Raising a lower bound a few pairs of Majorana operators at a time: one C–O σ bond and two lone pairs of ethynol with its C2–O bond stretched to 2.70 Å

Ethynol (C₂H₂O, SMILES C#CO, with its heavy atoms numbered from the left), with its C2–O bond stretched from 1.30 to 2.70 Å. We keep 6 electrons in 4 atom-centred combinations of RHF/6-31G orbitals, and freeze the other 16. They are 1 = sp(O), 2 = pz(O), 3 = sp(C2→O), 4 = p(O→C2).

Let a_p and b_p remove an up and a down electron from orbital p, and E_pq = a_p†a_q + b_p†b_q. Then H = Σ h_pq E_pq + ½ Σ (pq|rs) (E_pq E_rs − δ_qr E_ps) is defined by these rounded integrals, with h_pq = h_qp and (pq|rs) = (qp|rs) = (rs|pq). Any others are set to zero. That can drop small repulsion integrals. With that and the rounding, this H is only a model of the active space. Energies are in millihartree.
h11 = −4094, h22 = −3596, h33 = −1782, h44 = −3544, h13 = −15, h14 = −77, h34 = 27
(11|11) = 888, (11|22) = 749, (11|33) = 239, (11|44) = 728, (22|22) = 796, (22|33) = 234, (22|44) = 698, (33|33) = 665, (33|44) = 258, (44|44) = 759
(12|12) = 124, (14|14) = 118, (24|24) = 39, (34|34) = 5
(11|13) = −3, (11|14) = −9, (11|34) = −21, (22|13) = −2, (22|14) = 3, (22|34) = −20, (33|13) = −5, (33|14) = 31, (33|34) = −10, (44|14) = 18, (44|34) = −20
(12|24) = 7, (13|14) = −6, (14|34) = 3, (23|24) = −2

Number the spin orbitals so that c_p = a_p and c_(p+4) = b_p. Take the Majorana operators x_j = c_j† + c_j and w_j = c_j† − c_j, the second without its usual factor of i, to keep everything real. They all anticommute, and x_j† = x_j, w_j† = −w_j, x_j² = 1 and w_j² = −1. The occupation of spin orbital j is (1 − x_j w_j)/2. Then H is the average of this sum and its image under the exchange of up and down, j ↔ j + 4:
−9476 + 2055 x1w1 + 22.5 x1w3 + 42 x1w4 − 22.5 w1x3 − 42 w1x4 + 1598.5 x2w2 + 721 x3w3 + 25 x3w4 − 25 w3x4 + 1561.5 x4w4 + 312.5 x1w1x2w2 + 119.5 x1w1x3w3 − 7.5 x1w1x3w4 + 7.5 x1w1w3x4 + 305 x1w1x4w4 + 222 x1w1x5w5 − 1.5 x1w3x5w5 − 4.5 x1w4x5w5 + 1.5 w1x3x5w5 + 4.5 w1x4x5w5 + 374.5 x1w1x6w6 + 119.5 x1w1x7w7 − 10.5 x1w1x7w8 + 10.5 x1w1w7x8 + 364 x1w1x8w8 − x1x2w2w3 − 2 x1x2w2w4 + 31 x1w2x5w6 − 62 x1w2w5x6 + 3.5 x1w2x6w8 − 3.5 x1w2w6x8 + 15.5 x1x3w3w4 − 1.5 x1w3x4w4 − 3 x1w4x5w7 + 3 w1x4x5w7 − x1w3x6w6 − 2.5 x1w3x7w7 + 29.5 x1w4x5w8 + 3 x1w4w5x7 − 59 x1w4w5x8 + 1.5 x1w4x6w6 + 15.5 x1w4x7w7 + 1.5 x1w4x7w8 − 1.5 x1w4w7x8 + 9 x1w4x8w8 + w1x2w2x3 + 2 w1x2w2x4 + 31 w1x2w5x6 − 3.5 w1x2x6w8 + 3.5 w1x2w6x8 − 15.5 w1x3w3x4 + 1.5 w1x3x4w4 − 3 w1x4w5x7 + w1x3x6w6 + 2.5 w1x3x7w7 + 29.5 w1x4w5x8 − 1.5 w1x4x6w6 − 15.5 w1x4x7w7 − 1.5 w1x4x7w8 + 1.5 w1x4w7x8 − 9 w1x4x8w8 + 117 x2w2x3w3 − 9 x2w2x3w4 + 9 x2w2w3x4 + 329.5 x2w2x4w4 + 199 x2w2x6w6 + 117 x2w2x7w7 − 10 x2w2x7w8 + 10 x2w2w7x8 + 349 x2w2x8w8 − x2w4x6w7 + w2x4x6w7 + 9.75 x2w4x6w8 + x2w4w6x7 − 19.5 x2w4w6x8 − w2x4w6x7 + 9.75 w2x4w6x8 + 126.5 x3w3x4w4 + 166.25 x3w3x7w7 − 5 x3w4x7w7 + 5 w3x4x7w7 + 129 x3w3x8w8 + 1.25 x3w4x7w8 − 2.5 x3w4w7x8 − 10 x3w4x8w8 + 1.25 w3x4w7x8 + 10 w3x4x8w8 + 189.75 x4w4x8w8

E₀ is the lowest energy of this finite-basis H for N↑ = 3 up and N↓ = 3 down electrons. ⟨H⟩ is linear in the moments, the expectation values of products of Majorana operators. As H is real, we can take the state to be real. Then products that are minus their own adjoint have moment zero, and so do those that change N↑ by an odd number. We also average the state over the exchange, so that images have the same moment. Minimizing ⟨H⟩ over all values of the moments that meet a chosen set of necessary conditions is a semidefinite program, and gives a lower bound (the moment or sum-of-squares hierarchy, or bootstrap).

The conditions that we impose are:
- Box bounds: every moment is within ±1.
- The square O†O has ⟨O†O⟩ ≥ 0 for every real combination O of the operators in a chosen basis, so that their moment matrix ⟨A†B⟩ is positive semidefinite. The basis can hold 1 and any product of two Majorana operators. The matrix has two blocks: mixed, for those that change N↑ by one, and same-spin, for the others. A moment enters the program when it first appears in H or in a condition, so a larger basis can bring new unknowns. So we test a candidate on the known part of its matrix, leaving out the operators whose products with it are new moments.
- Sum rules: ⟨(2N↑ − 6)P⟩ = ⟨(2N↓ − 6)P⟩ = 0 for every operator P that the basis can hold, where 2N↑ = 4 − x1w1 − x2w2 − x3w3 − x4w4 and 2N↓ = 4 − x5w5 − x6w6 − x7w7 − x8w8.

This H is small enough to diagonalize, so we do that first. To make a trial state, we take the main kets of the exact lowest state, and optimize and round their amplitudes. This trial state, which we don't normalize, gives an upper bound. Its kets give the occupations of the spin orbitals, whose creators stand in that order.
ψ = 50|11011110⟩ + 50|11101101⟩ + 13|11101110⟩ + 12|11011101⟩ + 3|01111101⟩ + 3|11010111⟩ − 2|01110111⟩ − |01111110⟩ − |11100111⟩
Its energy is U ≈ −12404.733. By the gap we mean U minus the lower bound, and by a gain or loss a rise or fall of the lower bound. We also use E₀ to judge our progress and decide when to stop.

We start with these operators in the basis:
Block same-spin: all but x1x2, x1x3, x1x4, w1w2, w1w3, w1w4, x2x3, x2x4, w2w3, w2w4, x3x4, w3w4, x5x6, x5x7, x5x8, w5w6, w5w7, w5w8, x6x7, x6x8, w6w7, w6w8, x7x8 and w7w8
The bound is then −12588.3.

At each step we look for single operators or small groups that would rule out the current minimizer, and shortlist them, mainly by cheap estimates that use ψ. We try each candidate by solving again, and keep the one that raises the bound most per operator. Those that we show or work through are picked afterwards: the winner, and a sample that favours large gains and violations. Choices are made before rounding, and ties or very near ties are broken arbitrarily. Gains, losses and computed bounds follow from the rounded gaps, so a very small gain or loss shows as zero. Moments, matrix entries, weights and other diagnostics are each rounded from unrounded values, so they can disagree in the last digits, or show as zero when small. Numbers are computed in floating point unless they are called proved. Proved bounds are rounded outwards, and the windows between them come from the printed numbers. By the minimizer we mean the optimal moments, taken near their analytic centre if they aren't unique.

In tables, O combines the new operators, and perhaps some already in the basis, so that its square has a negative average at the minimizer.

Steps 1 to 3, showing only what we keep:
step | gap | add | O | ⟨O†O⟩ | in ψ | gain
1 | 183.6 | x3x4 | x4w4 − 0.7 x3x4 + 0.7 x8w8 | −0.67 | 0.10 | 68.4
2 | 115.2 | x1x4 | w1x4 + 0.8 x1x4 + 0.5 x6w6 − 0.4 w5x7 | −0.39 | 0.38 | 10.0
3 | 105.2 | w1w4 | x1w4 + 0.8 w1w4 + 0.6 x5w8 | −0.48 | 0.40 | 16.1

The dual solution is a certificate: it writes ⟨H⟩ as the bound plus nonnegative terms, such as weighted squares. A term's slack is its value in ψ, so the slacks add up to the gap and show where the bound, or ψ, falls short. In a tight certificate, an operator's square can therefore have a large weight only if the operator nearly annihilates ψ. A certificate's split into squares isn't unique, so squares that we quote in different places can come from different splits. If a square averages to −v at the minimizer, forcing it up to zero should raise the bound by about kv²/2, where k is its stiffness. A new operator often gains more than that, since it allows other squares too. One extra solve gives the stiffness of every square: 1/k = gᵀ(∇²Φ)⁻¹g, where g is the gradient of that average with respect to the independent moments, and Φ = −μ Σ log det is the interior-point solver's barrier, summed over the blocks and scalar inequalities, at the central path's point with μ = gap/200.

Step 4. The gap is 89.1. We try 22 candidates, and show 11.
Terms with most slack, taking at most one from each block: the square of x3w3 + 0.97 x7w7 + 0.66 x8w8 + 1.61 + … with weight 43 has 46.
(a) The minimizer has ⟨w3x4w7x8⟩ = −0.75 (1.00 in ψ; coefficient 1.25 in ⟨H⟩, counting every term with this moment), ⟨w3x4⟩ = 0.34 and ⟨x4w4⟩ = −0.64. For O = w3x4 + 0.8 w7x8 + 0.6 w3w4 − 0.5,
⟨O†O⟩ = 2.25 + 1.6⟨w3x4w7x8⟩ + 1.2⟨x4w4⟩ − 1.8⟨w3x4⟩ = 2.25 − 1.20 − 0.77 − 0.61 = −0.33, against 3.0 in ψ.
Adding w3w4 would give the enlarged matrix the lowest eigenvalue −0.29, whose eigenvector's square has stiffness 28, which suggests a gain of 1.2. It gains 6.7.
(b) The minimizer has ⟨w1x3w5x7⟩ = −0.69 (−0.01 in ψ; coefficient 0 in ⟨H⟩) and ⟨x1w1⟩ = −0.98. For O = x3w5 + 0.8 x3x5 + 0.6 w1x7,
⟨O†O⟩ = 2 + 1.6⟨x1w1⟩ + 1.2⟨w1x3w5x7⟩ = 2.00 − 1.57 − 0.83 = −0.40, against 0.40 in ψ.
Adding w1x7, x3x5 and x3w5 would give eigenvalue −0.20 and stiffness 8.1, so we expect 0.2. They gain 0.0. The new minimizer satisfies this square mainly by moving ⟨w1x3w5x7⟩ from −0.69 to −0.18.
Gains from other candidates: w1w2 → 10.0; x1x2 → 10.0; x1x3 → 1.2; x2x3 → 0.8; x5x7 → 0.4; w5w6 → 10.0; w6w8 → 0.7; w7w8 → 5.6; x1w5, w1w5 and x3x7 → 0.0.
We keep w1w2. To see why w1w2 and x1w2 go together, note that w1w2|11011110⟩ = −x1w2|11011110⟩. So this ket of ψ is annihilated by w1w2 + x1w2. Its square averages to 0.010 in ψ, against 1.0 for w1w2 alone. The new certificate has w1w2 in the square of x1w2 + 0.74 w1w2 − 0.52 w1x2 − 0.49 w5x6 + …, with weight 37.

Step 5. The gap is 79.1. We try 20 candidates, and show 10.
(a) The minimizer has ⟨w1x2w5x6⟩ = −0.81 (0.00 in ψ; coefficient 31 in ⟨H⟩) and ⟨x1w1⟩ = −0.97. For O = w1w5 + 0.8 w1x5 + 0.6 x2x6,
⟨O†O⟩ = 2 + 1.6⟨x1w1⟩ + 1.2⟨w1x2w5x6⟩ = 2.00 − 1.55 − 0.97 = −0.52, against 0.41 in ψ.
Adding w1x5, w1w5 and x2x6 would give eigenvalue −0.26 and stiffness 130, so we expect 4.4. They gain 3.8.
(b) For O = w1x2 + 0.8 x1x2 + 0.6 w5x6,
⟨O†O⟩ = 2 + 1.6⟨x1w1⟩ + 1.2⟨w1x2w5x6⟩ = 2.00 − 1.55 − 0.97 = −0.52, against 0.41 in ψ.
Adding x1x2 would bring in the new moment ⟨x1x2x3x4⟩, and give eigenvalue −0.32 and stiffness 120, so we expect 6.1. It gains 11.4.
Gains from other candidates: x1x3 → 1.6; x5x6 → 9.1; x5x7 → 0.5; w5w7 → 0.6; x6x8 → 0.0; w6w8 → 0.0; w7w8 → 4.5; x1x6, w1x6 and x2w5 → 3.8.
We keep x1x2. Note that x1x2|11011110⟩ = −w1x2|11011110⟩. So this ket of ψ is annihilated by x1x2 + w1x2. Its square averages to 0.010 in ψ, against 1.0 for x1x2 alone. The new certificate has x1x2 in the square of w1x2 + 0.85 x1x2 − 0.4 x5w6 + 0.4 w5x6 + …, with weight 36.

Step 6. The gap is 67.7. We try 19 candidates, and show 7.
The off-diagonal moments that lower the minimizer's energy most, relative to ψ, are ⟨x2w4w6x8⟩ = 0.97 (0.00 in ψ; coefficient −19.5 in ⟨H⟩), ⟨x1w2w5x6⟩ = 0.16 (0.00 in ψ; coefficient −62 in ⟨H⟩), ⟨x1w4w5x8⟩ = 0.16 (0.01 in ψ; coefficient −59 in ⟨H⟩) and ⟨x1w4x5w8⟩ = −0.18 (−0.01 in ψ; coefficient 29.5 in ⟨H⟩).
The minimizer has ⟨x2w4w6x8⟩ = 0.97 (0.00 in ψ; coefficient −19.5 in ⟨H⟩), ⟨x2w2⟩ = −0.56, ⟨w3x4⟩ = 0.38, ⟨x2w2w3x4⟩ = −0.35 and ⟨x2w4x6w7⟩ = 0.48. For O = x2w4 − 0.9 w6x8 − 0.5 w6w7 − 0.4 x6w7,
⟨O†O⟩ = 2.22 − 1.8⟨x2w4w6x8⟩ − 0.8⟨x2w4x6w7⟩ − 0.9⟨w3x4⟩ − 0.72⟨x2w2w3x4⟩ + 0.4⟨x2w2⟩ = 2.22 − 1.75 − 0.38 − 0.34 + 0.25 − 0.22 = −0.22, against 1.7 in ψ.
Adding w6w7 would bring in 5 new moments, and give eigenvalue −0.18 and stiffness 5.3, so we expect 0.1. It gains 0.8.
Other candidates:
add | lowest eigenvector of the enlarged matrix | eigenvalue −v | eigenvector's square in ψ | k | kv²/2 | gain
x1x3 | 0.5 w1x3 + 0.5 x1x3 + 0.4 x5w5 − 0.2 x7w7 + … | −0.084 | 0.21 | 150 | 0.5 | 2.0
x2x3 | 0.5 w2x3 + 0.5 x2w4 − 0.4 w6x8 + 0.4 x2x3 + … | −0.19 | 0.73 | 6.1 | 0.1 | 1.8
w2w4 | 0.5 x2w4 + 0.4 w2w4 − 0.4 w6x8 + 0.4 w2x4 + … | −0.27 | 0.67 | 3.1 | 0.1 | 0.2
w3w4 | 0.5 w3x4 + 0.4 w3w4 + 0.4 w7x8 + 0.3 x3w4 + … | −0.21 | 0.13 | 65 | 1.4 | 4.6
w6w8 | 0.5 x6w8 + 0.4 w6w8 − 0.4 w2x4 + 0.4 w6x8 + … | −0.27 | 0.68 | 3.0 | 0.1 | 0.1
x2w8, w2w8, x4x6 | 0.7 w2w8 + 0.6 x4x6 + 0.4 x2w8 | −0.12 | 0.50 | 10 | 0.1 | 0.0
We keep w3w4. The new certificate has w3w4 in the square of x3w3 + 0.94 x7w7 − 0.28 w3w4 − 0.1 x4w4 + …, with weight 95, and its cross terms with w3w4 supply −5.5 of the coefficient −25 of ⟨w3x4⟩ in ⟨H⟩.

Step 7. The gap is 63.1. We try 12 candidates, and show 6.
Terms with most slack: the square of x2w4 − w2x4 + x6w8 − w6x8 + … with weight 4.8 has 20.
Gains from some candidates: x1x3 → 1.7; w1w3 → 1.7; x2x3 → 1.3; x2x4 → 0.3; w2w3 → 1.3; w6w7 → 0.6.
A larger group can help where its members can't. So when progress is slow, we may also add many of a block's operators at once, and repeatedly drop those that the certificate needs least. Of the groups along the way that are small enough for one step (never over 14) and keep over 15% of the gain that the pruning starts with, we take the one that gains most per operator. Blocks that lack fewer than four operators are left out. A dash means that the operators added gain too little to be worth pruning, or that pruning left no such group. In block mixed the pruning starts from only 40 of the missing operators.
block | missing operators | gain from all | group left by pruning | its gain | per operator
same-spin | 18 | 4.2 | x1x3, w1w3 | 2.7 | 1.4
mixed | 64 | 62.9 | x2x6, x2w6, w2x6, w2w6 | 13.9 | 3.5
We keep x2x6, x2w6, w2x6 and w2w6.

Step 8. The gap is 49.2. We try 23 candidates, and show 4.
Off the diagonal, the energy is lowered most by ⟨x2w4w6x8⟩ = 0.57 (0.00 in ψ; coefficient −19.5 in ⟨H⟩), ⟨x1w4w5x8⟩ = 0.18 (0.01 in ψ; coefficient −59 in ⟨H⟩), ⟨x1w2w5x6⟩ = 0.12 (0.00 in ψ; coefficient −62 in ⟨H⟩) and ⟨x1w4x5w8⟩ = −0.18 (−0.01 in ψ; coefficient 29.5 in ⟨H⟩).
Gains from some candidates: x1x3 → 1.8; w2w3 → 1.5; w3x7 → 0.0; x4x8 and w4x8 → 0.2.
We again add many operators at once and prune them. In block mixed the pruning starts from only 40 of the missing operators.
block | missing operators | gain from all | group left by pruning | its gain | per operator
same-spin | 18 | 5.3 | x1x3, w1w3 | 2.9 | 1.5
mixed | 60 | 49.0 | x2x8, w2x8, x4x6, x4w6, x4x8, x4w8, w4x6, w4w6, w4x8, w4w8 | 14.9 | 1.5
We keep x1x3.

Step 9. The gap is 47.4. We try 26 candidates, and show 7.
Gains from some candidates: w1w3 → 1.1; w2w3 → 1.1; w2w4 → 1.1; w5w7 → 0.5; x6x8 → 1.0; w6w8 → 1.0; w4x8 and w4w8 → 0.1.
We again add many operators at once and prune them. In block mixed the pruning starts from only 40 of the missing operators.
block | missing operators | gain from all | group left by pruning | its gain | per operator
same-spin | 17 | 3.5 | w1w3, w2w3 | 2.1 | 1.1
mixed | 60 | 47.2 | x2x8, x2w8, w2x8, w2w8, x4x6, x4w6, x4x8, x4w8, w4x8, w4w8 | 14.6 | 1.5
We keep x2x8, x2w8, w2x8, w2w8, x4x6, x4w6, x4x8, x4w8, w4x8 and w4w8.

Step 10. The gap is 32.8. We try 30 candidates, and show 8.
Terms with most slack: the square of w1x4 − 0.94 x1w4 + 0.92 x1x4 − 0.85 w1w4 + … with weight 34 has 13; the square of w4w8 + 0.88 x4w8 + 0.88 w4x8 + 0.86 x4x8 + … with weight 8.0 has 3.5.
Off the diagonal, the energy is lowered most by ⟨x1w4w5x8⟩ = 0.17 (0.01 in ψ; coefficient −59 in ⟨H⟩), ⟨x1w2w5x6⟩ = 0.11 (0.00 in ψ; coefficient −62 in ⟨H⟩) and ⟨x1w4x5w8⟩ = −0.18 (−0.01 in ψ; coefficient 29.5 in ⟨H⟩).
The minimizer has ⟨x1w3x6w6⟩ = 0.45 (0.01 in ψ; coefficient −1 in ⟨H⟩), ⟨x1w3x5w7⟩ = −0.39 (−0.01 in ψ; coefficient 0 in ⟨H⟩), ⟨x1w1⟩ = −0.95 and ⟨x1x2w2w3⟩ = 0.04. For O = x5w7 + 0.8 w5w7 + 0.4 x1w3 − 0.4 x2w2,
⟨O†O⟩ = 1.96 + 1.6⟨x1w1⟩ + 0.8⟨x1w3x5w7⟩ − 0.8⟨x1w3x6w6⟩ − 0.32⟨x1x2w2w3⟩ = 1.96 − 1.52 − 0.31 − 0.36 − 0.01 = −0.24, against 0.36 in ψ.
Adding w5w7 would bring in 7 new moments, and give eigenvalue −0.26 and stiffness 3.6, so we expect 0.1. It gains 0.4.
Other candidates:
add | eigenvector | −v | in ψ | k | kv²/2 | gain
w1w3 | 0.7 x1w3 + 0.5 w1w3 + 0.3 x5w7 − 0.3 x6w6 + … | −0.26 | 0.20 | 3.7 | 0.1 | 1.2
w2w3 | 0.5 x2w3 + 0.4 w2w3 − 0.3 w6x7 + 0.3 x6w7 + … | −0.16 | 0.82 | 5.6 | 0.1 | 0.3
w2w4, w6w8 | 0.4 x2w4 + 0.4 x6w8 + 0.4 w2w4 + 0.4 w6w8 + … | −0.30 | 0.44 | 7.2 | 0.3 | 0.7
x6x7 | 0.5 w6x7 + 0.4 x6x7 − 0.3 x2w3 + 0.3 x2w4 + … | −0.17 | 0.81 | 5.7 | 0.1 | 0.2
x4w7 | 0.5 w2x6 − 0.4 x4x8 − 0.4 w4w8 − 0.3 x4w7 + … | −0.035 | 0.041 | 30 | <0.1 | 0.2
w4x6 | 0.5 x2w8 + 0.4 w2w8 + 0.4 w2x8 + 0.2 w4x6 + … | −0.058 | 0.056 | 440 | 0.7 | 1.0
w4x6, w4w6 | 0.4 w2w8 + 0.4 w4w6 + 0.4 x2w8 + 0.4 w4x6 + … | −0.24 | <0.001 | 130 | 3.7 | 3.2
We keep w4x6 and w4w6. Note that w4x6|11011110⟩ = −w4w6|11011110⟩. So this ket of ψ is annihilated by w4x6 + w4w6. Its square averages to 0 in ψ, against 1.0 for w4x6 alone. The new certificate has w4x6 in the square of x2w8 + w4x6 + w2w8 + w4w6 + …, with weight 2.5, and its cross terms with w4x6 supply 5.0 of the coefficient 9.75 of ⟨x2w4x6w8⟩ in ⟨H⟩.

Step 11. The gap is 29.59. We try 31 candidates, and show 6.
Gains from some candidates: w1w3 → 1.02; x2x3 → 0.24; w2w3 → 0.26; w6w7 → 0.18; x3w7, x3x8 and w4w7 → 1.95; w3x7, w3w8 and x4x7 → 1.95.
We again add many operators at once and prune them. In block mixed the pruning starts from only 40 of the missing operators.
block | missing operators | gain from all | group left by pruning | its gain | per operator
same-spin | 17 | 1.62 | – | – | –
mixed | 48 | 29.37 | x3x7, x3w7, x3w8, w3x7, w3w7, w4x7 | 10.11 | 1.69
We keep x3x7, x3w7, x3w8, w3x7, w3w7 and w4x7.

Step 12. The gap is 19.48. We try 31 candidates, and show 8.
Off the diagonal, the energy is lowered most by ⟨x1w4w5x8⟩ = 0.15 (0.01 in ψ; coefficient −59 in ⟨H⟩), ⟨w1x2w5x6⟩ = −0.18 (0.00 in ψ; coefficient 31 in ⟨H⟩) and ⟨x1w2x5w6⟩ = −0.18 (0.00 in ψ; coefficient 31 in ⟨H⟩).
add | eigenvector | −v | in ψ | k | kv²/2 | gain
w1w3 | 0.7 x1w3 + 0.5 w1w3 − 0.3 x6w6 + 0.3 x8w8 + … | −0.27 | 0.16 | 4.4 | 0.16 | 1.85
w5w7 | 0.7 x5w7 + 0.5 w5w7 − 0.3 x2w2 + 0.3 x4w4 + … | −0.27 | 0.16 | 4.4 | 0.16 | 0.53
w6w7 | 0.6 x6w7 + 0.5 w6w7 + 0.4 x2w3 − 0.3 x2w4 + … | −0.16 | 0.58 | 4.0 | 0.05 | 0.10
x2w7, w2w7 | 0.6 x2w7 + 0.5 w2w7 + 0.4 x2x8 − 0.4 w4x6 + … | −0.22 | 0.18 | 13 | 0.31 | 0.43
x3x8 | 0.6 w2w6 − 0.5 x3x8 − 0.3 x3w7 + 0.3 w2x6 + … | −0.32 | 0.14 | 6.5 | 0.33 | 1.09
w3w8 | 0.6 x2x6 − 0.5 w3w8 + 0.3 w2x6 − 0.3 w3x7 + … | −0.27 | 0.13 | 5.4 | 0.20 | 0.61
x4x7 | 0.6 w2w6 − 0.5 x4x7 − 0.3 w3x7 + 0.3 x2w6 + … | −0.32 | 0.14 | 6.5 | 0.33 | 1.09
x4w7 | 0.6 w2x6 + 0.5 w2w6 − 0.4 x4w7 − 0.4 w3w7 + … | −0.12 | 0.053 | 6.8 | 0.05 | 1.02
We keep w1w3.

Step 13. The gap is 17.63. We try 33 candidates, and show 11.
The minimizer has ⟨x1w3w5x7⟩ = 0.18 (0.01 in ψ; coefficient 0 in ⟨H⟩), ⟨x1w4w5x8⟩ = 0.16 (0.01 in ψ; coefficient −59 in ⟨H⟩), ⟨x1w1⟩ = −0.957 and ⟨w3w4x7x8⟩ = 0.64. For O = x1w5 + 0.9 w1w5 + 0.4 w3x7 + 0.4 w4x8,
⟨O†O⟩ = 2.13 + 1.8⟨x1w1⟩ − 0.8⟨x1w3w5x7⟩ − 0.8⟨x1w4w5x8⟩ − 0.32⟨w3w4x7x8⟩ = 2.130 − 1.723 − 0.144 − 0.128 − 0.205 = −0.070, against 0.046 in ψ.
Adding x1w5 and w1w5 would bring in 10 new moments, and give eigenvalue −0.13 and stiffness 88, so we expect 0.74. They gain 2.97, and separately they gain 0.00 and 0.01.
Gains from other candidates: x2x4 → 0.03; x6x7 → 0.03; w7w8 → 0.91; x1x5 and x1w5 → 2.68; x1x5 and w1x5 → 2.68; w1x5 and w1w5 → 2.97; x2w7, w3x6 and w3w6 → 0.41; x3x8 → 1.10; w3x6 → 0.03; x4x7 → 1.10.
We keep x1w5 and w1w5. Note that x1w5|11011110⟩ = −w1w5|11011110⟩. So this ket of ψ is annihilated by x1w5 + w1w5. Its square averages to 0.010 in ψ, against 1.0 for x1w5 alone. The new certificate has x1w5 in the square of x1w5 + w1w5 + 0.22 x2x6 + 0.22 w2x6 + …, with weight 86, and its cross terms with x1w5 supply −38 of the coefficient −62 of ⟨x1w2w5x6⟩ in ⟨H⟩.

Step 14. The gap is 14.66. We try 31 candidates, and show 7.
Terms with most slack: the square of x1w4 + 0.99 w1w4 + 0.27 x3w3 + 0.23 x5w8 + … with weight 60 has 6.1; the square of x1w5 + w1w5 + 0.2 w2x6 + 0.2 x2x6 + … with weight 85 has 3.9.
add | eigenvector | −v | in ψ | k | kv²/2 | gain
w5w8 | 0.5 x5w8 + 0.5 w5w8 + 0.3 x1w4 + 0.3 w1w4 + … | −0.14 | 0.010 | 1100 | 11 | 8.08
x7x8 | 0.4 w3x4 + 0.4 w3w4 + 0.4 x7w7 + 0.3 x7x8 + … | −0.013 | 0.0024 | 1200 | 0.10 | 0.30
w7w8 | 0.4 x3w4 + 0.4 x3x4 + 0.4 w3w4 + 0.3 w7w8 + … | −0.025 | 0.0034 | 870 | 0.27 | 0.78
x3x8 | 0.6 w2w6 − 0.5 x3x8 − 0.3 x3w7 + 0.3 w2x6 + … | −0.28 | 0.093 | 10 | 0.39 | 1.06
w3w8 | 0.6 x2x6 − 0.5 w3w8 + 0.3 w2x6 − 0.3 w3x7 + … | −0.26 | 0.076 | 7.7 | 0.26 | 0.79
x4x7 | 0.6 w2w6 − 0.5 x4x7 − 0.3 w3x7 + 0.3 x2w6 + … | −0.28 | 0.091 | 9.4 | 0.37 | 1.08
w4w7 | 0.6 x2x6 − 0.5 w4w7 + 0.3 x2w6 − 0.3 x3w7 + … | −0.26 | 0.076 | 7.7 | 0.26 | 0.79
We keep w5w8. Note that w5w8|11011110⟩ = −x5w8|11011110⟩. So this ket of ψ is annihilated by w5w8 + x5w8. Its square averages to 0.010 in ψ, against 1.0 for w5w8 alone. The new certificate has w5w8 in the square of x5w8 + w5w8 − 0.54 w1x4 − 0.17 x5w5 + …, with weight 27, and its cross terms with w5w8 supply 9.4 of the coefficient 42 of ⟨x1w4⟩ in ⟨H⟩.

Step 15. The gap is 6.58. We try 32 candidates, and show 8.
Terms with most slack: the square of x1w5 + 0.99 w1w5 + 0.49 x4x8 + 0.44 w4x8 + … with weight 33 has 2.4; the square of x3w3 + 0.95 x7w7 − 0.41 x1w1 − 0.47 + … with weight 44 has 1.4.
Off the diagonal, the energy is lowered most by ⟨x1w2w5x6⟩ = 0.10 (0.00 in ψ; coefficient −62 in ⟨H⟩), ⟨x1w2x5w6⟩ = −0.10 (0.00 in ψ; coefficient 31 in ⟨H⟩) and ⟨w1x2w5x6⟩ = −0.10 (0.00 in ψ; coefficient 31 in ⟨H⟩).
add | eigenvector | −v | in ψ | k | kv²/2 | gain
w5w6 | 0.5 x5w6 + 0.5 w5w6 + 0.4 x1w2 + 0.4 w1w2 + … | −0.12 | 0.005 | 530 | 3.8 | 3.38
x6x8 | 0.4 w2x3 − 0.4 w2x4 − 0.4 x6x8 − 0.4 w6x8 + … | −0.14 | 0.60 | 14 | 0.14 | 0.17
w1x5 | 0.8 w1w5 + 0.4 x1w5 + 0.4 w1x5 − 0.1 w2w6 + … | −0.021 | 0.0083 | 3500 | 0.77 | 0.57
x2w7 | 0.6 w4x6 − 0.5 x2w7 − 0.4 x2x8 − 0.3 x2w8 + … | −0.12 | 0.32 | 11 | 0.08 | 0.17
x2w7, w2w7 | 0.5 x2w7 − 0.5 w4x6 + 0.4 w2w7 − 0.3 x4x6 + … | −0.25 | 0.33 | 19 | 0.59 | 0.70
x3x8 | 0.6 w2w6 − 0.6 x3x8 − 0.3 x3w7 + 0.3 x2w6 + … | −0.26 | 0.21 | 18 | 0.61 | 1.05
x3x8, x4x7 | 0.6 w2w6 − 0.4 x3x8 − 0.4 x4x7 − 0.3 w3x7 + … | −0.40 | 0.43 | 7.5 | 0.60 | 1.45
x4x7 | 0.6 w2w6 − 0.6 x4x7 − 0.3 w3x7 + 0.2 w2x6 + … | −0.26 | 0.21 | 18 | 0.61 | 1.08
We keep w5w6. The new certificate has w5w6 in the square of x5w6 + 0.96 w5w6 + 0.4 x1w2 − 0.11 w6x8 + …, with weight 38, and its cross terms with w5w6 supply −8.2 of the coefficient −42 of ⟨w1x4⟩ in ⟨H⟩.

At step 10 we also tried adding many operators at once and pruning them, but got no better small group. With 34 operators added, the bound is −12407.93 and the gap is 3.20. We stop here to keep the program small.

Gains from completing one block: same-spin → 1.31; mixed → 2.98.
Putting every allowed operator into the basis would leave a gap of 0.222.

The sum-of-squares certificate for the conditions that we chose, rounded to rational numbers and verified in exact arithmetic, proves E₀ ≥ −12407.94. These are some of its main squares:
weight | operator | slack
70 | x3x7 + 0.88 w3w7 + 0.24 x3w8 + 0.24 w4x7 + … | 0.37
46 | w1w5 + x1w5 + 0.4 w4w8 + 0.37 x4x8 + … | 1.06
45 | x3w3 + 0.98 x7w7 + 0.48 x3x4 − 0.4 + … | 0.37
42 | x1w2 + 0.95 w1w2 + 0.74 x5w6 + 0.66 w5w6 + … | 0.27
29 | w5w8 + 0.98 x5w8 − 0.96 x1x4 − 0.95 w1x4 + … | 0.13
17 | w5w6 + 0.95 x5w6 + 0.18 x6w8 − 0.18 w6x8 + … | 0.81

With the trial state, we have proved −12407.94 ≤ E₀ ≤ −12404.73, a window of 3.21. Our earlier diagonalization gave E₀ ≈ −12404.95, so the lower bound is off by 2.99 and the upper by 0.22.